Bounding an observable with 2-RDM conditions: 6 electrons in 6 orbitals of the triplet [BH]N[CH2]

The triplet CH₄BN (SMILES [BH]N[CH2]). Bond lengths in Å: B–N 1.40; N–C 1.36. We keep 6 electrons in 6 localized ROHF/6-31G* orbitals of the triplet, and freeze the other 16. Filled in the mean field: 1 = σ(B–N), 2 = π(B–N–C). Half filled: 3 = sp(B), 4 = p(C). Empty: 5 = π*(B–N), 6 = σ*(B–N).

H = Σ h_pq E_pq + ½ Σ (pq|rs)(E_pq E_rs − δ_qr E_ps), where E_pq = a_p†a_q + b_p†b_q, and a and b annihilate up and down electrons. Our bounds are for this finite model, defined by these rounded integrals, with h_pq = h_qp, (pq|rs) = (qp|rs) = (rs|pq) and all others zero. Repulsion integrals under 6 were replaced by their mean field. All energies are in millihartree.
h11 = −3350, h22 = −2664, h33 = −1855, h44 = −1774, h55 = −1947, h66 = −1958, h13 = 84, h16 = 276, h24 = 194, h25 = 267, h36 = −150, h45 = −7
(11|11) = 783, (11|22) = 542, (11|33) = 378, (11|44) = 314, (11|55) = 450, (11|66) = 625, (22|22) = 539, (22|33) = 285, (22|44) = 352, (22|55) = 380, (22|66) = 456, (33|33) = 517, (33|44) = 208, (33|55) = 400, (33|66) = 404, (44|44) = 480, (44|55) = 259, (44|66) = 280, (55|55) = 442, (55|66) = 447, (66|66) = 566
(12|12) = 59, (13|13) = 19, (14|14) = 13, (15|15) = 18, (16|16) = 131, (24|24) = 56, (25|25) = 74, (26|26) = 21, (35|35) = 37, (36|36) = 32, (45|45) = 34, (56|56) = 35
(11|13) = −39, (11|16) = −101, (11|24) = −93, (11|25) = −75, (11|36) = 48, (22|13) = −28, (22|16) = −100, (22|24) = −52, (22|25) = −109, (22|36) = 34, (22|45) = 34, (33|13) = 26, (33|16) = 50, (33|24) = −48, (33|25) = 34, (33|45) = −53, (44|13) = −16, (44|16) = −33, (44|24) = 68, (44|25) = −25, (44|36) = 12, (44|45) = 60, (55|16) = 10, (55|24) = −58, (55|36) = 8, (55|45) = −38, (66|13) = −22, (66|16) = −45, (66|24) = −76, (66|25) = −38, (66|36) = 22, (66|45) = −20
(12|14) = −26, (12|26) = −13, (12|35) = 14, (12|56) = 35, (13|16) = 25, (13|25) = 15, (13|36) = 9, (13|45) = −9, (14|35) = −9, (14|56) = −18, (15|26) = 18, (15|35) = 9, (15|46) = −10, (15|56) = 9, (16|24) = 13, (16|25) = 74, (16|36) = −19, (16|45) = −38, (23|35) = 10, (24|25) = 18, (24|36) = −9, (24|45) = 21, (25|36) = −14, (25|45) = −33, (26|46) = −9, (34|35) = −11, (35|56) = 15, (46|56) = −6

We want two-sided bounds on A = E61, the one-electron density matrix element between σ(B–N) and σ*(B–N), in the lowest triplet. Which conditions matter for it? The variational 2-RDM (two-electron reduced density matrix) lower bound, or bootstrap, is a semidefinite program. Its unknowns are the one- and two-body moments (expectation values), and it minimizes ⟨H⟩ under conditions that the true state meets. The moments that it finds, the minimizer, need not be those of any state. They can be taken real, and averaged over spin rotations and the changes of orbitals' signs that leave H unchanged. For an open shell, averaging over rotations makes the program smaller but the bound weaker. We start with the sum rules ⟨N⟩ = 6, ⟨E_pq N⟩ = 6⟨E_pq⟩ and ⟨S²⟩ = 2, and with ⟨O†O⟩ ≥ 0 for every O that removes two electrons (the P condition), adds two (Q) or moves one (G). To bound A, we minimize ⟨A⟩ or ⟨−A⟩ instead, with the ceiling ⟨H⟩ ≤ −9538.53, which is just above the energy of CISD (up to two electrons moved from 221100). We build several such CI states with the help of the exact eigenvector, and pick one with a small error. At each step we try further conditions, going on to larger ones, up to a limit, if none gains much. We shortlist them by their results, and from that list keep the cheapest that narrows the range at least three quarters as much as the best. Tables also give the gain in the energy bound.

For orbital 1, say, n1 = E11, m1 = 2 − n1, q1 = n1 − 1, S1 is its spin, and z1, s1 and d1 project on zero, single and double occupation. A configuration lists the number of electrons in each orbital. We compare with a trial state, here the lowest triplet eigenvector, at −9539.320. Its main configurations, with their weights rounded down, are 221100 96.0%, 211110 1.3%, 221010 0.64%, 201120 0.60%, 111111 0.54%, 021102 0.27%. Numbers are computed in floating point unless they are called proved. Proved bounds are rounded outwards. Unproved energies and gains can be off by 1 in their last digit, as we round them so that they add up. Working uses the printed numbers, an expectation value given without working uses the unrounded moments, and a 0 may be a small number rounded.

The trial state has ⟨A⟩ = −0.0137. Adding λA to H, made Hermitian, would change its energy by λ⟨A⟩ − ½χλ² to second order, with χ = 0.8 per hartree. So actual states with a small extra energy g can shift ⟨A⟩ by about √(2χg). P, Q and G bound the energy by −9547.582, which is g = 9.052 below the ceiling, and that suggests a range of ±0.1203. Diagonalizing H + λA for all λ shows that actual triplet states within that g shift it by −0.1204 and +0.1199 at most.

Step 1. The range is −0.1360 to 0.1037, a width of 0.2397. We always look at the end that is further from the trial state's value. Here that is the lower end, the minimizer of ⟨A⟩. We show a few of the moments, rounded, in units of 10⁻⁴. We mostly pick ones that differ a lot from the trial state's, or that A or a test below depends on.
moment | meaning | trial state | minimizer
n5 | electrons in π*(B–N) | 445 | 833
m2n5 | holes in π(B–N–C) times electrons in π*(B–N) | 494 | 956
S2·S4 | spin correlation of π(B–N–C) and p(C) | −91 | −245
S3·S5 | spin correlation of sp(B) and π*(B–N) | 45 | 157
E42 | an electron from π(B–N–C) to p(C) | 64 | 451
E61 | an electron from σ(B–N) to σ*(B–N) | −137 | −1360
E61n6 | an electron from σ(B–N) to σ*(B–N), times electrons in σ*(B–N) | 0 | 64
Against the trial state, the minimizer changes the terms of H that move no electrons by +30.71. Among the others, it saves most on moving an electron from π(B–N–C) to p(C) (−4.82), then an electron from π(B–N–C) to π*(B–N) (−3.94), then two electrons from σ(B–N) and π(B–N–C) to π*(B–N) and σ*(B–N) (−3.82).

In the first two steps we search separately for broken equations ⟨[H, E_pq]⟩ = 0, and may reserve a numbered test for one of them, even if other kinds of test promise more. To find the other numbered tests, we scan thousands of simple inequalities at the minimizer, and pick a few that it breaks, favouring short ones with a large estimated gain.

(1) An eigenstate's energy doesn't change to first order when σ(B–N) is rotated into σ*(B–N), so ⟨[H, E61]⟩ = 0. We write out the commutator's largest terms, with the moments as plain numbers, and add the others last.
⟨[H, E61]⟩ = ⟨1354 E61 + 243 E52 − 124 E54 + 187 m2 + 56 E61² + 37 E61E52 + 100.5 m1 + …⟩ = 1354(−0.136) + 243(0.1042) − 124(−0.1367) + 187(0.0591) + 56(−0.1044) + 37(−0.1565) + 100.5(0.0264) + (−7.44) ≈ −147.24, which is impossible.

(2) An odd number of electrons in π(B–N–C), p(C) and π*(B–N) leaves a net spin. With Y = m2 − q4 − n5 and T = S2 + S4 + S5, Y + 2Tz is odd, so its square is at least 1, and averaging over rotations gives 3Y² + 4T² ≥ 3.
⟨Y²⟩ = ⟨1 + m2 + n5 + 2 z2 − s4 + 2 d5 − 2 m2q4 − 2 m2n5 + 2 q4n5⟩ = 10000 + 591 + 833 + 2(160) − 9760 + 2(197) − 2(93) − 2(956) + 2(−119) = 42
⟨T²⟩ = ⟨¾ s2 + ¾ s4 + ¾ s5 + 2 S2·S4 + 2 S2·S5 + 2 S4·S5⟩ = ¾(271) + ¾(9760) + ¾(438) + 2(−245) + 2(−60) + 2(3) ≈ 7248
⟨3Y² + 4T² − 3⟩ = 3(42) + 4(7248) − 30000 = −882, which is impossible. The trial state gives 299.

(3) The spin of sp(B) can couple to π*(B–N) only while that holds one electron, and S3·S5 is −¾ in a singlet and ¼ in a triplet. So S3·S5 ≤ ¼ s5.
⟨¼ s5 − S3·S5⟩ = ¼(438) − 157 = −47.5, which is impossible. The trial state gives 25.2.

Erdahl's T1 condition is ⟨O†O + OO†⟩ ≥ 0 for any sum O of products of three annihilators. The three-body terms cancel. T2 is like T1, but for products of a creator followed by two annihilators. Three sets in braces give the orbitals for each of O's three factors. Doublet or quartet limits O to that spin. We can ask that a few orbitals have a positive reduced density matrix, with only the electron numbers and spins that the other orbitals can complete. Its higher moments are new unknowns, shared with any other condition on those orbitals. A triangle inequality says that the probabilities of an occupation pattern on three spin orbitals and of its opposite have a nonnegative sum. The Brillouin conditions are ⟨[H, E_pq]⟩ = 0, which holds in any eigenstate.
A condition's cost is its number of Lagrange multipliers: one for an equation or inequality, and r(r + 1)/2 for each spin block with r rows, which makes 2034 for P, Q and G.
To search for good orbitals for a type of condition, we estimate the gains of many choices for the end that we look at, solve with up to three of the most promising, and list the best for that end. Other candidates may just take the orbitals of a numbered test. In all we solve with 13 conditions, and list 10.
condition | cost | energy gain | least ⟨A⟩ | greatest ⟨A⟩ | width
(1) alone | 1 | 0.000 | −0.0591 | 0.0258 | 0.0849
density matrix of {3,5} | 15 | 0.338 | −0.1324 | 0.1023 | 0.2347
Brillouin conditions | 15 | 0.000 | −0.0416 | 0.0070 | 0.0486
(2) for every choice of orbitals | 20 | 0.309 | −0.1336 | 0.1019 | 0.2355
(3) for every choice of orbitals | 30 | 0.205 | −0.1340 | 0.1032 | 0.2372
doublet T2 on {2,4,5}†{3,4}{3,4} | 78 | 0.259 | −0.1342 | 0.1022 | 0.2364
density matrix of {2,4,5} | 103 | 2.465 | −0.1170 | 0.0880 | 0.2050
quartet T2 on {2,4,5}†{2,5,6}{4,5,6} | 171 | 0.645 | −0.1312 | 0.0998 | 0.2310
T1 on {2,5}{2,3,4}{3,4,5} | 181 | 2.497 | −0.1159 | 0.0883 | 0.2042
all triangle inequalities | 440 | 0.719 | −0.1312 | 0.0989 | 0.2301
The Brillouin conditions close 0% of the energy gap, but 80% of the range. We keep (1) alone.

Step 2. We look at the lower end, the minimizer of ⟨A⟩.
moment | meaning | trial state | minimizer
n5 | electrons in π*(B–N) | 445 | 1396
S3·S5 | spin correlation of sp(B) and π*(B–N) | 45 | 301
E42 | an electron from π(B–N–C) to p(C) | 64 | 916
E52 | an electron from π(B–N–C) to π*(B–N) | 550 | 1804
E61 | an electron from σ(B–N) to σ*(B–N) | −137 | −591

(4) An eigenstate's energy doesn't change to first order when π*(B–N) is rotated into π(B–N–C), so ⟨[H, E25]⟩ = 0.
⟨[H, E25]⟩ = ⟨−585 E52 − 109 E52² − 110 E61E52 − 243 E61 − 68 E54m4 − 107.5 m2 + 43 E54 + …⟩ = −585(0.1804) − 109(−0.2212) − 110(−0.1447) − 243(−0.0591) − 68(−0.1955) − 107.5(0.0935) + 43(−0.1983) + (−16.52) ≈ −72.95, which is impossible.

(5) While sp(B) holds one electron, the other orbitals have spin ½ or 3/2, to make 1 in all. Then S3·S = ½(S² + S3² − (S − S3)²) is 1 or −½. So S3·S ≤ s3.
⟨S3·S⟩ = ⟨¾ s3 + S1·S3 + S2·S3 + S3·S4 + S3·S5 + S3·S6⟩ = ¾(9966) + 20 + (−36) + 2360 + 301 + (−1) = 10118.5
⟨s3 − S3·S⟩ = 9966 − 10118.5 = −152.5, which is impossible. The trial state gives 25.7.

Braces limit O to some orbitals.
We solve with 10 conditions, and list 6.
condition | cost | energy gain | least ⟨A⟩ | greatest ⟨A⟩ | width
(5) alone | 1 | 0.296 | −0.0577 | 0.0255 | 0.0832
(4) alone | 1 | 0.000 | −0.0485 | 0.0131 | 0.0616
Brillouin conditions | 15 | 0.000 | −0.0416 | 0.0070 | 0.0486
density matrix of {2,4,5} | 103 | 2.465 | −0.0517 | 0.0218 | 0.0735
quartet T1 | 210 | 0.788 | −0.0560 | 0.0239 | 0.0799
T1 on {2,3,4,5} | 220 | 2.511 | −0.0506 | 0.0221 | 0.0727
We keep the Brillouin conditions.

Step 3. We look at the lower end, the minimizer of ⟨A⟩.
moment | meaning | trial state | minimizer
n5 | electrons in π*(B–N) | 445 | 1369
m2q3 | holes in π(B–N–C) times excess electrons in sp(B) | −1 | −158
q3n5 | excess electrons in sp(B) times electrons in π*(B–N) | −3 | −175
E61 | an electron from σ(B–N) to σ*(B–N) | −137 | −416
E52² | a pair from π(B–N–C) to π*(B–N) | −1536 | −3170

(6) An orbital that is empty or doubly occupied acts as a spin ½ (Anderson's pseudospin), which adding a pair flips. W = ¼[(n2 − 1)(n3 − 1) − (E23² + E32²)] is a product of the pseudospins of π(B–N–C) and sp(B). It is ¼ or −¾ if neither is singly occupied, and otherwise 0. So W ≤ ¼(1 − s3).
⟨¼(1 − s3) − W⟩ = ⟨¼ − ¼ q3 − ¼ s3 + ¼ m2q3 + ½ E32²⟩ = 2500 − ¼(34) − ¼(9954) + ¼(−158) + ½(−1) = −37, which is impossible. The trial state gives 3.5.

(7) An odd number of electrons in π*(B–N) and σ*(B–N) leaves a net spin. With Y = 2 q3 + n5 + n6 − 1 and T = S5 + S6, Y + 2Tz is odd, so 3Y² + 4T² ≥ 3.
⟨Y²⟩ = ⟨5 − 4 q3 − n5 − n6 − 4 s3 + 2 d5 + 2 d6 + 4 q3n5 + 4 q3n6 + 2 n5n6⟩ = 50000 − 4(34) − 1369 − 141 − 4(9954) + 2(426) + 2(37) + 4(−175) + 4(−59) + 2(151) = 8830
⟨T²⟩ = ⟨¾ s5 + ¾ s6 + 2 S5·S6⟩ = ¾(518) + ¾(67) + 2(−37) ≈ 365
⟨3Y² + 4T² − 3⟩ = 3(8830) + 4(365) − 30000 = −2050, which is impossible. The trial state gives 387.

We solve with 11 conditions, and list 7.
condition | cost | energy gain | least ⟨A⟩ | greatest ⟨A⟩ | width
(6) alone | 1 | 0.062 | −0.0414 | 0.0070 | 0.0484
density matrix of {2,3} | 15 | 0.150 | −0.0412 | 0.0070 | 0.0482
(7) for every choice of orbitals | 60 | 0.136 | −0.0409 | 0.0070 | 0.0479
density matrix of {2,4,5} | 103 | 2.465 | −0.0361 | 0.0057 | 0.0418
T1 on {2,5}{2,3,4}{3,4,5} | 181 | 2.497 | −0.0347 | 0.0057 | 0.0404
quartet T2 on {2,4,5,6} | 300 | 0.756 | −0.0396 | 0.0066 | 0.0462
T2 on {2,4,5} | 423 | 1.654 | −0.0378 | 0.0065 | 0.0443
We keep the density matrix of {2,4,5}.

Step 4. We look at the lower end, the minimizer of ⟨A⟩.
moment | meaning | trial state | minimizer
n5 | electrons in π*(B–N) | 445 | 1193
q3n6 | excess electrons in sp(B) times electrons in σ*(B–N) | −5 | −66
S5·S6 | spin correlation of π*(B–N) and σ*(B–N) | −22 | −50
E52 | an electron from π(B–N–C) to π*(B–N) | 550 | 892
E61 | an electron from σ(B–N) to σ*(B–N) | −137 | −361

(8) The spin of σ*(B–N) can't pair fully with σ(B–N) and π*(B–N) at once. They have spin j ≤ 1, and its product with a spin ½ is at least −(j + 1)/2. So S6·(S1 + S5) ≥ −s6.
⟨s6 + S1·S6 + S5·S6⟩ = 65 + (−38) + (−50) = −23, which is impossible. The trial state gives 12.7.

(9) X = 2 q3 + n6 takes integer values, so X² ≥ X.
⟨X⟩ = ⟨2 q3 + n6⟩ = 2(18) + 143 = 179
⟨X²⟩ = ⟨4 + n6 − 4 s3 + 2 d6 + 4 q3n6⟩ = 40000 + 143 − 4(9974) + 2(39) + 4(−66) = 61
⟨½X(X − 1)⟩ = ½(61) − ½(179) = −59, which is impossible. The trial state gives 52.

We solve with 15 conditions, and list 10.
condition | cost | energy gain | least ⟨A⟩ | greatest ⟨A⟩ | width
(9) alone | 1 | 0.014 | −0.0360 | 0.0057 | 0.0417
(8) alone | 1 | 0.245 | −0.0359 | 0.0055 | 0.0414
(9) for every choice of orbitals | 30 | 0.014 | −0.0360 | 0.0057 | 0.0417
quartet T1 | 210 | 0.411 | −0.0345 | 0.0046 | 0.0391
T1 on {1,2,3,5,6} | 875 | 2.395 | −0.0312 | 0.0021 | 0.0333
T2 on {1,2,4,5,6}†{3,6}{1,3,6} | 940 | 1.428 | −0.0338 | 0.0034 | 0.0372
doublet T2 on {1,2,4,5}†{1,6}{3,5,6} | 990 | 1.217 | −0.0343 | 0.0037 | 0.0380
density matrices of {1,3,5,6} and {2,3,4,5} | 1626 | 2.930 | −0.0295 | 0.0014 | 0.0309
quartet T2 on {1,2,3,4,5,6}†{1,4,5,6}{2,4,5,6} | 1830 | 1.446 | −0.0338 | 0.0028 | 0.0366
doublet T2 on {1,2,4,5,6}†{1,3,6}{3,5,6} | 2485 | 1.941 | −0.0331 | 0.0021 | 0.0352
We keep T1 on {1,2,3,5,6}.

Step 5. We look at the lower end, the minimizer of ⟨A⟩.
moment | meaning | trial state | minimizer
m2 | holes in π(B–N–C) | 356 | 776
n5 | electrons in π*(B–N) | 445 | 1011
m1q4 | holes in σ(B–N) times excess electrons in p(C) | −12 | 40
E52 | an electron from π(B–N–C) to π*(B–N) | 550 | 782
E61 | an electron from σ(B–N) to σ*(B–N) | −137 | −312

(10) An odd number of electrons in σ(B–N), p(C) and σ*(B–N) leaves a net spin. With Y = m1 − q4 − n6 and T = S1 − S4 + S6, Y + 2Tz is odd, so 3Y² + 4T² ≥ 3.
⟨Y²⟩ = ⟨1 + m1 + n6 + 2 z1 − s4 + 2 d6 − 2 m1q4 − 2 m1n6 + 2 q4n6⟩ = 10000 + 139 + 143 + 2(39) − 9731 + 2(38) − 2(40) − 2(200) + 2(16) = 257
⟨T²⟩ = ⟨¾ s1 + ¾ s4 + ¾ s6 − 2 S1·S4 + 2 S1·S6 − 2 S4·S6⟩ = ¾(61) + ¾(9731) + ¾(68) − 2(11) + 2(−41) − 2(19) = 7253
⟨3Y² + 4T² − 3⟩ = 3(257) + 4(7253) − 30000 = −217, which is impossible. The trial state gives 181.

T2′ extends T2 by letting each of its two squares add its own single annihilators, on any of the same orbitals, to O.
We solve with 23 conditions, and list 10. From a long list like this one we also drop some at random, but never the best of all for that end.
condition | cost | energy gain | least ⟨A⟩ | greatest ⟨A⟩ | width
(10) alone | 1 | 0.179 | −0.0310 | 0.0015 | 0.0325
density matrix of {1,4,6} | 103 | 0.296 | −0.0308 | 0.0011 | 0.0319
all triangle inequalities | 440 | 0.179 | −0.0310 | 0.0015 | 0.0325
T2 on {1,2,3,4}†{3}{1,2,3,4,5} | 802 | 0.051 | −0.0303 | 0.0020 | 0.0323
T1 on {1,2,5}{1,3,4}{1,2,3,5,6} | 1446 | 1.240 | −0.0279 | −0.0008 | 0.0271
density matrices of {1,2,4,6} and {2,3,4,5} | 1626 | 0.766 | −0.0284 | 0.0006 | 0.0290
quartet T2 on {1,2,3,4,5,6}†{1,4,5,6}{2,4,5,6} | 1830 | 0.264 | −0.0304 | 0.0010 | 0.0314
all of T1 | 2695 | 2.005 | −0.0259 | −0.0029 | 0.0230
T2′ on {2,3,4,5}†{3,6}{1,2,4,5} | 3454 | 0.804 | −0.0289 | 0.0003 | 0.0292
T2′ on {1,2,3,4,5,6}†{4,6}{1,2,3,4,5} | 9486 | 1.317 | −0.0284 | −0.0016 | 0.0268
We keep all of T1.

Step 6. We look at the lower end, the minimizer of ⟨A⟩.
moment | meaning | trial state | minimizer
m2 | holes in π(B–N–C) | 356 | 648
n5 | electrons in π*(B–N) | 445 | 821
E52 | an electron from π(B–N–C) to π*(B–N) | 550 | 719
E61 | an electron from σ(B–N) to σ*(B–N) | −137 | −259
E52² | a pair from π(B–N–C) to π*(B–N) | −1536 | −2075

We solve with 9 conditions, and list 6.
condition | cost | energy gain | least ⟨A⟩ | greatest ⟨A⟩ | width
T2 on {1,2,3} | 423 | 0.000 | −0.0259 | −0.0029 | 0.0230
T2′ on {1,3,6} | 606 | 0.001 | −0.0259 | −0.0029 | 0.0230
density matrix of {1,3,5,6} | 813 | 0.195 | −0.0253 | −0.0034 | 0.0219
density matrices of {1,3,5,6} and {2,3,4,5} | 1626 | 0.265 | −0.0250 | −0.0035 | 0.0215
quartet T2 | 4095 | 0.001 | −0.0259 | −0.0029 | 0.0230
T2′ on {1,2,3,4,5}†{3,5,6}{1,2,4,5,6} | 11983 | 0.622 | −0.0238 | −0.0047 | 0.0191
We keep T2′ on {1,2,3,4,5}†{3,5,6}{1,2,4,5,6}.

For comparison, we add whole conditions to P, Q and G in place of ours.
condition | cost | energy gap | width | width with the Brillouin conditions too
all of T1 | 2695 | 1.412 | 0.1187 | 0.0232
all of T2′ | 30201 | 0.342 | 0.0851 | 0.0159

For the member of the multiplet with Sz = S, which S₊ annihilates, instead of the average over rotations, P, Q and G alone would cost 5772 and leave an energy gap of 1.389.

For the conditions that we kept, the Lagrange multipliers write A and −A as constants plus terms with nonnegative expectation values (sum-of-squares certificates, too long to print). Rounding them and the trial state, checking in exact arithmetic and rounding the result outwards proves −0.0239 ≤ ⟨A⟩ ≤ −0.0046.